Building the Kantorovich potential of four electrons on 9 sites of a triangular lattice

A finite lattice model has four electrons, at most one per site. Along two unit vectors at 60°, the sites are A (2,0), B (1,1), C (2,1), D (3,1), E (0,2), F (1,2), G (2,2), H (3,2), J (1,3):

    A
   B C D
  E F G H
     J

The gate-screened pair energy 120(1/r − 1/√(r² + 4)) is rounded to w = 66, 24, 18, 9, 7 at squared distances r² = 1, 3, 4, 7, 9. The mean occupations are ρ = A 0.2, B 0.3, C 0.4, D 0.3, E 0.3, F 0.9, G 0.9, H 0.3, J 0.4. A plan is a mixture of configurations (lists of occupied sites) with these means, and V is the least mean repulsion of any plan. No quantum state with these occupations has less.

The pair energies are
   B  C  D  E  F  G  H  J
A 66 66 24 18 24 18  9  9
B    66 18 66 66 24  9 18
C       66 24 66 66 24 24
D           9 24 66 66 18
E             66 18  7 24
F                66 18 66
G                   66 66
H                      24

Given any potential u on the sites, call a configuration's repulsion minus its sum of u its net energy. If c is the lowest of the 126 net energies, averaging gives V ≥ c + Σ u_i ρ_i. Start from the Hartree potential Σ_{j≠i} w_ij ρ_j, rounded: u = A 103, B 156, C 196, D 147, E 123, F 169, G 168, H 121, J 155. The lowest is CEHJ, with c = 127 − 196 − 123 − 121 − 155 = −468, so V ≥ −468 + 628.4 = 160.4.

If every lowest configuration has at most k electrons in a set S, but ρ(S) > k, raising u on S by δ gains δ(ρ(S) − k), until a fuller configuration ties. Each step scans many sets for an S with a large gain. It lists the configurations that are lowest, then one that ties with them soonest and its present net energy. A site written twice counts double, and is raised by 2δ.
1. S = FG has ρ = 1.8 but gets none from CEHJ. BDFG has 2 there, at 264 − 156 − 147 − 169 − 168 = −376, so δ = 92/2 = 46. Now u = (103, 156, 196, 147, 123, 215, 214, 121, 155), c = −468, V ≥ 243.2.
2. S = FGJ has ρ = 2.2 but gets at most 2 from BDFG, CEHJ. AFGJ has 3 there, at 249 − 103 − 215 − 214 − 155 = −438, so δ = 30. Now u = (103, 156, 196, 147, 123, 245, 244, 121, 185), c = −528, V ≥ 249.2.
3. S = EFGH has ρ = 2.4 but gets 2 from AFGJ, BDFG. BFGH has 3 there, at 249 − 156 − 245 − 244 − 121 = −517, so δ = 11. Now u = (103, 156, 196, 147, 134, 256, 255, 132, 185), c = −550, V ≥ 253.6.
4. S = CFG has ρ = 2.2 but gets 2 from AFGJ, BDFG, BFGH. CFGJ has 3 there, at 354 − 196 − 256 − 255 − 185 = −538, so δ = 12. Now u = (103, 156, 208, 147, 134, 268, 267, 132, 185), c = −574, V ≥ 256.
5. S = ACDEFH has ρ = 2.4 but gets 2 from AFGJ, BDFG, BFGH, CFGJ. CEFG has 3 there, at 306 − 208 − 134 − 268 − 267 = −571, so δ = 3. Now u = (106, 156, 211, 150, 137, 271, 267, 135, 185), c = −580, V ≥ 257.2.
6. S = DEGHJ has ρ = 2.2 but gets 2 from AFGJ, BDFG, BFGH, CEFG, CFGJ, CFHJ. CEGJ has 3 there, at 222 − 211 − 137 − 267 − 185 = −578, so δ = 2. Now u = (106, 156, 211, 152, 139, 271, 269, 137, 187), c = −584, V ≥ 257.6.
7. S = ADEH has ρ = 1.1 but gets at most 1 from AFGJ, BDFG, BFGH, CEFG, CEGJ, CFGJ, CFHJ. AFGH has 2 there, at 201 − 106 − 271 − 269 − 137 = −582, so δ = 2. Now u = (108, 156, 211, 154, 141, 271, 269, 139, 187), c = −586, V ≥ 257.8.
8. S = CDFGGHJ has ρ = 4.1 but gets 4 from AFGH, AFGJ, BDFG, BFGH, CEFG, CEGJ, CFHJ, DEFG. CFGH has 5 there, at 306 − 211 − 271 − 269 − 139 = −584, so δ = 2. Now u = (108, 156, 213, 156, 141, 273, 273, 141, 189), c = −594, V ≥ 258.

The lowest configurations can now be mixed into ρ, and such a plan attains the bound:
probability | configuration | repulsion | sum of u
0.2 | AFGJ | 24 + 18 + 9 + 66 + 66 + 66 = 249 | 843
0.2 | BDFG | 18 + 66 + 24 + 24 + 66 + 66 = 264 | 858
0.1 | BFGH | 66 + 24 + 9 + 66 + 18 + 66 = 249 | 843
0.1 | CEFG | 24 + 66 + 66 + 66 + 18 + 66 = 306 | 900
0.1 | CEGJ | 24 + 66 + 24 + 18 + 24 + 66 = 222 | 816
0.1 | CFGH | 66 + 66 + 24 + 66 + 18 + 66 = 306 | 900
0.1 | CFHJ | 66 + 24 + 24 + 18 + 66 + 24 = 222 | 816
0.1 | DEFG | 9 + 24 + 66 + 66 + 18 + 66 = 249 | 843
Hence V = 0.2·249 + 0.2·264 + 0.1·249 + 0.1·306 + 0.1·222 + 0.1·306 + 0.1·222 + 0.1·249 = 258, which is 56.31 below the mean field, Σ_{i<j} w_ij ρ_i ρ_j = 314.31. Relative to that 56.31, the gap was 173% initially, 16% after step 2, 3.6% after step 4, 0.71% after step 6 and 0.36% after step 7.